Self-gravitating matter in 3D: 27 fermions with 7, 7, 7 and 6 in four internal states

In the 3D continuum, with ħ = G = m = 1, 27 fermions with 7, 7, 7 and 6 in four internal states have H = Σ pᵢ²/2 − Σ 1/rᵢⱼ, with 351 pairs. Bound the lowest energy E at zero total momentum.

Final and intermediate bounds are rounded outwards (lower ones down, upper ones up). Gaps come from the printed bounds.

1. Pairs. Since Σ pᵢ² = Σ (pᵢ − pⱼ)²/27, H is 2/27 of a sum over pairs of −∇² − 27/(2r), whose lowest even and odd levels are −729/16 and −729/64. Ignoring the Pauli principle, E ≥ −26·(729/16) = −9477/8 ≥ −1184.7.
The swaps of internal states sum to at least the total content (column − row) of the Young diagram with rows 7, 7, 7, 6, which is 21 + 14 + 7 − 3 = 39. So on average at least 195 pairs are odd in space, and E ≥ −(2/27)(156·(729/16) + 195·(729/64)) = −22113/32 ≥ −691.1.

2. Each particle as a nucleus. Following Lévy-Leblond, H = Σᵢ Σⱼ (pⱼ²/52 − 1/(2rᵢⱼ)) over j ≠ i. For each i the other 26 are independent fermions with levels −13/(4n²), where n = 1, 2, 3, … has 1, 4, 9, … orbitals.
For 27 choices of i they fill the shells as 4, 16, 6, and Σ 1/n² = 4 + 16/4 + 6/9 = 26/3.
So E ≥ −(13/4)·(27·(26/3)) = −760.5.

3. A determinant. Fill the unit oscillator's orbitals, labelled by Cartesian quanta: (0,0,0) (1,0,0) (0,1,0) (0,0,1) (2,0,0) (1,1,0) (0,2,0) for three internal states; (0,0,0) (1,0,0) (0,1,0) (0,0,1) (2,0,0) (1,1,0) for one internal state. The pair distribution follows from the form factors ⟨a|e^(ik·r)|b⟩, quoted without e^(−x/2), where x = k²/2. Each mode contributes the Laguerre polynomial Lₙ(y) on the diagonal, and the squared modulus (m!/n!)y^(n−m)[Lₘ^(n−m)(y)]² between m < n quanta, with y half the square of that component of k.
Averaged over directions, the square of the diagonal form factors' sum is 729 − 612x + 575x²/3 − 2738x³/105 + 1699x⁴/1260.
Exchange removes the sum of all squared moduli, 7 + 2.6x² − 8x³/21 + 32x⁴/315 (each of three internal states) and 6 + 29x²/15 − 19x³/105 + 67x⁴/1260 (one internal state).
Halving the rest, Σ⟨e^(ik·rᵢⱼ)⟩ = (351 − 306x + 2729x²/30 − 2599x³/210 + 52x⁴/105)e^(−x). By Fourier transformation, xʲe^(−x) adds to ⟨rˢ⟩ the Gaussian's value times (−s/2)(1 − s/2)…(j − 1 − s/2).
In Σ⟨1/rᵢⱼ⟩ the powers of x count as 1, 1/2, 3/4, 15/8, … times √(2/π), which gives (351 − 153 + 68.225 − 2599/112 + 13/4)·√(2/π) ≥ 196.49.
No particle can lose a quantum, so the centre of mass is in its ground state, and the relative motion has the oscillator energy 34 + 39 = 73, half of it kinetic.
The best dilation gives E ≤ −196.49²/146 ≤ −264.4. Jensen's inequality with Σ⟨rᵢⱼ²⟩ = 1971 would have given only −351³/(1971·146) ≤ −150.2.

Result: −691.1 ≤ E ≤ −264.4. Relative to the trial state's total binding, 264.4, the gaps are 348% (pairs), 161% (even and odd pairs) and 188% (Lévy-Leblond). As bosons in one Gaussian, the 27 would reach −(351·√(2/π))²/78 ≤ −1005.5, so the Pauli principle costs at least 314.4.

Second case. With ħ = G = m = 1, 27 fermions with 5, 5, 5, 4, 4 and 4 in six internal states have H = Σ pᵢ²/2 − Σ 1/rᵢⱼ, with 351 pairs.

1. Pairs. Since Σ pᵢ² = Σ (pᵢ − pⱼ)²/27, H is 2/27 of a sum over pairs of −∇² − 27/(2r), whose lowest even and odd levels are −729/16 and −729/64. Ignoring the Pauli principle, E ≥ −26·(729/16) = −9477/8 ≥ −1184.7.
The swaps of internal states sum to at least the total content (column − row) of the Young diagram with rows 5, 5, 5, 4, 4, 4, which is 10 + 5 + 0 − 6 − 10 − 14 = −15. So on average at least 168 pairs are odd in space, and E ≥ −(2/27)(183·(729/16) + 168·(729/64)) = −6075/8 ≥ −759.4.

2. Each particle as a nucleus. Following Lévy-Leblond, H = Σᵢ Σⱼ (pⱼ²/52 − 1/(2rᵢⱼ)) over j ≠ i. For each i the other 26 are independent fermions with levels −13/(4n²), where n = 1, 2, 3, … has 1, 4, 9, … orbitals.
For 27 choices of i they fill the shells as 6, 20, and Σ 1/n² = 6 + 20/4 = 11.
So E ≥ −(13/4)·(27·11) = −3861/4 ≥ −965.3.

3. A determinant. Fill the unit oscillator's orbitals, labelled by Cartesian quanta: (0,0,0) (1,0,0) (0,1,0) (0,0,1) (2,0,0) for three internal states; (0,0,0) (1,0,0) (0,1,0) (0,0,1) for three internal states. The squared form factors between different orbitals average to x/3 for (0,0,0)(1,0,0), (0,0,0)(0,1,0), (0,0,0)(0,0,1); x²/10 for (0,0,0)(2,0,0); x²/15 for (1,0,0)(0,1,0), (1,0,0)(0,0,1), (0,1,0)(0,0,1); 2x/3 − 0.4x² + x³/14 for (1,0,0)(2,0,0); x³/70 for (0,1,0)(2,0,0), (0,0,1)(2,0,0).
Averaged over directions, the square of the diagonal form factors' sum is 729 − 432x + 83.4x² − 216x³/35 + x⁴/4.
Exchange removes the sum of all squared moduli, 5 + 1.4x² − 3x³/35 + x⁴/36 (each of three internal states) and 4 + x² (each of three internal states).
Halving the rest, Σ⟨e^(ik·rᵢⱼ)⟩ = (351 − 216x + 38.1x² − 207x³/70 + x⁴/12)e^(−x).
In Σ⟨1/rᵢⱼ⟩ the powers of x count as 1, 1/2, 3/4, 15/8, … times √(2/π), which gives (351 − 108 + 28.575 − 621/112 + 35/64)·√(2/π) ≥ 212.69.
No particle can lose a quantum, so the centre of mass is in its ground state, and the relative motion has the oscillator energy 24 + 39 = 63, half of it kinetic.
The best dilation gives E ≤ −212.69²/126 ≤ −359.0. Jensen's inequality with Σ⟨rᵢⱼ²⟩ = 1701 would have given only −351³/(1701·126) ≤ −201.7.

Result: −759.4 ≤ E ≤ −359.0. Relative to the trial state's total binding, 359.0, the gaps are 230% (pairs), 112% (even and odd pairs) and 169% (Lévy-Leblond). As bosons in one Gaussian, the 27 would reach −(351·√(2/π))²/78 ≤ −1005.5, so the Pauli principle costs at least 246.1.